Weighted Anderson clusters for the spin-½ Heisenberg strip of corner-sharing triangles with pendant spins

Each cell n ∈ ℤ has spins aₙ, bₙ and cₙ of length ½ (ħ = 1), and

H = Σₙ [aₙ·bₙ + bₙ·aₙ₊₁ + 1.5 aₙ·aₙ₊₁ + bₙ·cₙ].

Bound the ground-state energy per cell, e, by sharing each coupling among its copies in a finite cluster, equally and then optimally.

Gaps come from the printed, rounded bounds.

If the translates of K add up to H, then e is at least K's lowest level. All bounds are verified and rounded outwards. On the consecutive sites a₁, b₁, c₁, a₂ (written a₁…a₂), equal shares give

K = a₁·b₁ + b₁·a₂ + (3/2) a₁·a₂ + b₁·c₁.

For total spin 0, with a₁ + b₁ of length 0 or 1, the matrix is [[−3/4, 3√3/8], [3√3/8, −3/2]]. The sectors of K begin at −1.875 for total spin 0 (2 multiplets), −0.875 for 1 (3) and 1.125 for 2 (1). So e ≥ −1.875.

On a₁…a₃, equal shares give

K = (1/2) (a₁·b₁ + a₂·b₂ + b₁·a₂ + b₂·a₃ + b₁·c₁ + b₂·c₂) + (3/4) (a₁·a₂ + a₂·a₃).

The sectors of K begin at −1.5724 for total spin ½ (14 multiplets), −1.049 for 3/2 (14), −0.477 for 5/2 (6) and 1.125 for 7/2 (1). So e ≥ −1.573.

The lowest multiplet has ⟨a₁·b₁⟩ = −0.15 and ⟨a₂·b₂⟩ = −0.002; ⟨b₁·a₂⟩ = −0.002 and ⟨b₂·a₃⟩ = −0.15. To first order, moving part of a positive coupling to a copy with a higher mean raises the level. Optimizing and rounding gives

K = 0.45 a₁·b₁ + 0.55 a₂·b₂ + 0.55 b₁·a₂ + 0.45 b₂·a₃ + 0.75 a₁·a₂ + 0.75 a₂·a₃ + 0.5 b₁·c₁ + 0.5 b₂·c₂.

The sectors of K begin at −1.5625 for total spin ½, −1.082 for 3/2, −0.534 for 5/2 and 1.125 for 7/2. So e ≥ −1.563. This cluster's −1.562 in the table below uses the shares before rounding.

Matrix-product states of bond dimension χ give e ≤ −1.215 (χ = 2), −1.454 (χ = 4), −1.472 (χ = 8), −1.475 (χ = 16) and −1.476 (χ = 32 to 48). For 13 of the 28 clusters tried, picked by their results, the table has the lower bound with equal shares, that level's total spin, and the bound with optimized shares. A gap is the distance to −1.476 as a fraction of |e| ≈ 1.476.

cluster | spins | states | equal shares | total spin | gap | optimized | gap | time
a₁…a₂ | 4 | 16 | −1.875 | 0 | 27% | −1.875 | 27% | 0.01 s
c₁…a₃ | 5 | 32 | −1.875 | ½ | 27% | −1.875 | 27% | 0.01 s
a₁…c₂ | 6 | 64 | −1.939 | 0 | 31% | −1.875 | 27% | 0.02 s
a₁…a₃ | 7 | 128 | −1.573 | ½ | 6.6% | −1.562 | 5.8% | 0.02 s
c₁…a₄ | 8 | 256 | −1.573 | degenerate | 6.6% | −1.562 | 5.8% | 0.05 s
a₁…c₃ | 9 | 512 | −1.630 | ½ | 10% | −1.562 | 5.8% | 0.1 s
a₁…a₄ | 10 | 1024 | −1.599 | 0 | 8.3% | −1.548 | 4.9% | 0.1 s
a₁…b₄ | 11 | 2048 | −1.642 | ½ | 11% | −1.548 | 4.9% | 0.3 s
b₁…c₄ | 11 | 2048 | −1.654 | ½ | 12% | −1.562 | 5.8% | 0.2 s
c₁…a₅ | 11 | 2048 | −1.599 | ½ | 8.3% | −1.548 | 4.9% | 0.3 s
a₁…c₄ | 12 | 4096 | −1.624 | 0 | 10% | −1.548 | 4.9% | 0.8 s
a₁…a₅ | 13 | 8192 | −1.537 | ½ | 4.1% | −1.511 | 2.4% | 0.6 s
c₁…a₆ | 14 | 16384 | −1.537 | degenerate | 4.1% | −1.511 | 2.4% | 3 s

So −1.511 ≤ e ≤ −1.476. The lower bound comes from the row a₁…a₅, whose shares are listed below. On a₁…b₄ optimizing gains 0.094. With the rest kept equal, reweighting aₙ·bₙ, bₙ·aₙ₊₁ and bₙ·cₙ alone recovers 68% of the unrounded gain; aₙ·aₙ₊₁ alone, 23% (separate gains need not add up).

On a₁…a₅, the rounded shares below, listed from left to right, prove e ≥ −1.511. At the optimum, some state of the lowest level gives all copies of a term one mean. The means are uncertified.

term | copies' means at equal shares | new shares | common mean at the optimum | trial state
aₙ·bₙ | −0.09, −0.06, −0.13, 0.003 | 0.19, 0.26, 0.3, 0.25 | −0.065 | −0.068
bₙ·aₙ₊₁ | 0.003, −0.13, −0.06, −0.09 | 0.25, 0.3, 0.26, 0.19 | −0.065 | −0.068
aₙ·aₙ₊₁ | −0.57, −0.34, −0.34, −0.57 | 0.25, 0.5, 0.5, 0.25 | −0.438 | −0.412
bₙ·cₙ | −0.72, −0.71, −0.71, −0.72 | 0.29, 0.21, 0.21, 0.29 | −0.722 | −0.722

Periodic rings have the uncertified energies per cell −1.3303 for 3 cells (above [−1.511, −1.476]), −1.5375 for 4 (below) and −1.4197 for 5 (above).

With coupling J on aₙ·bₙ, bₙ·aₙ₊₁ and bₙ·cₙ, the cluster a₁…a₃ has these rounded best shares. The upper bounds use χ ≤ 16.

J | equal-share bound | shares of aₙ·bₙ | bₙ·aₙ₊₁ | aₙ·aₙ₊₁ | bₙ·cₙ | e ≥ | e ≤
0.25 | −0.948 | 0.09375, 0.15625 | 0.15625, 0.09375 | 0.75, 0.75 | 0.125, 0.125 | −0.943 | −0.856
0.5 | −1.152 | 0.2, 0.3 | 0.3, 0.2 | 0.75, 0.75 | 0.25, 0.25 | −1.144 | −1.056
1.5 | −2.005 | 2/3, 5/6 | 5/6, 2/3 | 0.75, 0.75 | 0.75, 0.75 | −1.994 | −1.913
2 | −2.445 | 0.9, 1.1 | 1.1, 0.9 | 0.75, 0.75 | 1, 1 | −2.435 | −2.363